The Neumann gap of a polyomino of 23 squares

· · · A · B · ·
· · · C D E F G
H I J K L M N O
· P Q R · S · ·
· T U · · · · ·
V W · · · · · ·

With ∂ψ/∂n = 0 on the boundary of these 23 unit squares, the continuum −∇² has λ₁ = 0. Bound λ₂. Refine the bounds with high-order elements.

Bounds are rounded outwards (lower ones down, upper ones up). Widths come from the printed bounds.

Let m be the mean of ψ on a square. Over adjacent pairs, Σ(m − m′)² ≤ ∫|∇ψ|², and the variance within the squares is at most ∫|∇ψ|²/π². Adding the variances between and within them gives 1/λ₂ ≤ 1/a + 1/π², where a is the gap of the squares' graph Laplacian.

Dropping DL, EM, FN, GO, IP, JQ and TU leaves a tree. Join every pair of squares by its path. By Cauchy–Schwarz, 23/a is at most the largest total length of the paths through one link.

link | smaller side | sizes | each side's summed distances to it | total length
KR | PQRTUVW | 7, 16 | 17, 40 | 7×16 + 16×17 + 7×40 = 664
CK | ABCDEFG | 7, 16 | 14, 43 | 7×16 + 16×14 + 7×43 = 637
QR | PQTUVW | 6, 17 | 11, 56 | 6×17 + 17×11 + 6×56 = 625
CD | BDEFG | 5, 18 | 8, 60 | 5×18 + 18×8 + 5×60 = 534
KL | LMNOS | 5, 18 | 8, 51 | 5×18 + 18×8 + 5×51 = 489
PQ | PTVW | 4, 19 | 6, 74 | 4×19 + 19×6 + 4×74 = 486
DE | BEFG | 4, 19 | 4, 78 | 4×19 + 19×4 + 4×78 = 464
LM | MNOS | 4, 19 | 4, 69 | 4×19 + 19×4 + 4×69 = 428
PT | TVW | 3, 20 | 3, 93 | 3×20 + 20×3 + 3×93 = 399
JK | HIJ | 3, 20 | 3, 58 | 3×20 + 20×3 + 3×58 = 294
TW | VW | 2, 21 | 1, 113 | 2×21 + 21×1 + 2×113 = 289
EF | FG | 2, 21 | 1, 98 | 2×21 + 21×1 + 2×98 = 259
MN | NO | 2, 21 | 1, 89 | 2×21 + 21×1 + 2×89 = 241
IJ | HI | 2, 21 | 1, 78 | 2×21 + 21×1 + 2×78 = 219
VW | V | 1, 22 | 0, 134 | 22 + 134 = 156
FG | G | 1, 22 | 0, 119 | 22 + 119 = 141
NO | O | 1, 22 | 0, 110 | 22 + 110 = 132
BE | B | 1, 22 | 0, 100 | 22 + 100 = 122
HI | H | 1, 22 | 0, 99 | 22 + 99 = 121
MS | S | 1, 22 | 0, 91 | 22 + 91 = 113
QU | U | 1, 22 | 0, 83 | 22 + 83 = 105
AC | A | 1, 22 | 0, 72 | 22 + 72 = 94

So a ≥ 23/664 and λ₂ ≥ 0.0345. The full Laplacian has the diagonal (1, 1, 3, 3, 4, 3, 2, 1, 3, 3, 4, 3, 4, 3, 2, 3, 4, 2, 1, 3, 2, 1, 2). With 0.0894 taken off it, the pivots are 0.911, 0.911, 1.81, 2.36, 2.39, 2.49, 1.51, 0.911, 1.81, 2.36, 2.78, 1.80, 2.50, 1.72, 0.180, 2.18, 2.53, 0.146, −9.45, 2.32, 0.773, 0.911, 0.00045. Only S's is negative, so a > 0.0894 and λ₂ ≥ 0.0885. From above, try a bilinear ψ with these corner values:

  ·   ·   ·  −5  −5 −16 −15   ·   ·
  ·   ·   ·  −4  −5 −13 −16 −20 −21
 17  16  12   3  −4 −11 −17 −20 −21
 17  16  13   8   1 −12 −16 −20 −21
  ·  18  16  12   8 −15 −14   ·   ·
 24  22  19  17   ·   ·   ·   ·   ·
 24  23  23   ·   ·   ·   ·   ·   ·

Summed from A to W, ∫|∇ψ|² = (4 + 28 + 228 + 352 + 132 + 76 + 6 + 6 + 76 + 364 + 444 + 660 + 154 + 76 + 6 + 76 + 196 + 372 + 40 + 112 + 154 + 16 + 60)/6 = 1819/3, ∫ψ² = (814 + 8110 + 330 + 2626 + 7374 + 12028 + 15132 + 9804 + 7348 + 3094 + 366 + 1842 + 7132 + 12028 + 15132 + 8968 + 5500 + 2076 + 7324 + 12712 + 9292 + 19468 + 17058)/36 = 92779/18 and ∫ψ = −1/4. Without its mean, ψ gives λ₂ ≤ 0.118. On triangles of diameter h, Crouzeix–Raviart elements with Liu's correction, and conforming linear ones, give these lower and upper bounds:

h | edges | lower | upper | width/upper | time
1 | 155 | 0.095 | 0.120 | 21% | 9 ms
1/2 | 586 | 0.1019 | 0.1111 | 8.3% | 20 ms
1/4 | 2276 | 0.1045 | 0.1081 | 3.3% | 40 ms
1/8 | 8968 | 0.1055 | 0.1070 | 1.4% | 0.4 s (also bounding λ₃ to λ₆)

The finest mesh also proves λ₃ ≥ ρ = 0.362. For a normalized trial state u of energy Λ < ρ and a field σ with div σ = −Λu and σ·n = 0 on the walls, let η² = ∫|σ − ∇u|². Lehmann–Goerisch gives 1/λ₂ ≤ 1/Λ + ρη²/(Λ²(ρ − Λ)).

degree | triangles | η² | lower | upper Λ | width/upper | time
2 | 92 | 0.0028 | 0.1043 | 0.10822 | 3.6% | 20 ms
3 | 356, graded | 3.7×10⁻⁵ | 0.106216 | 0.106269 | 0.050% | 50 ms
4 | 620, graded | 1.0×10⁻⁶ | 0.1062414 | 0.1062429 | 0.0014% | 0.1 s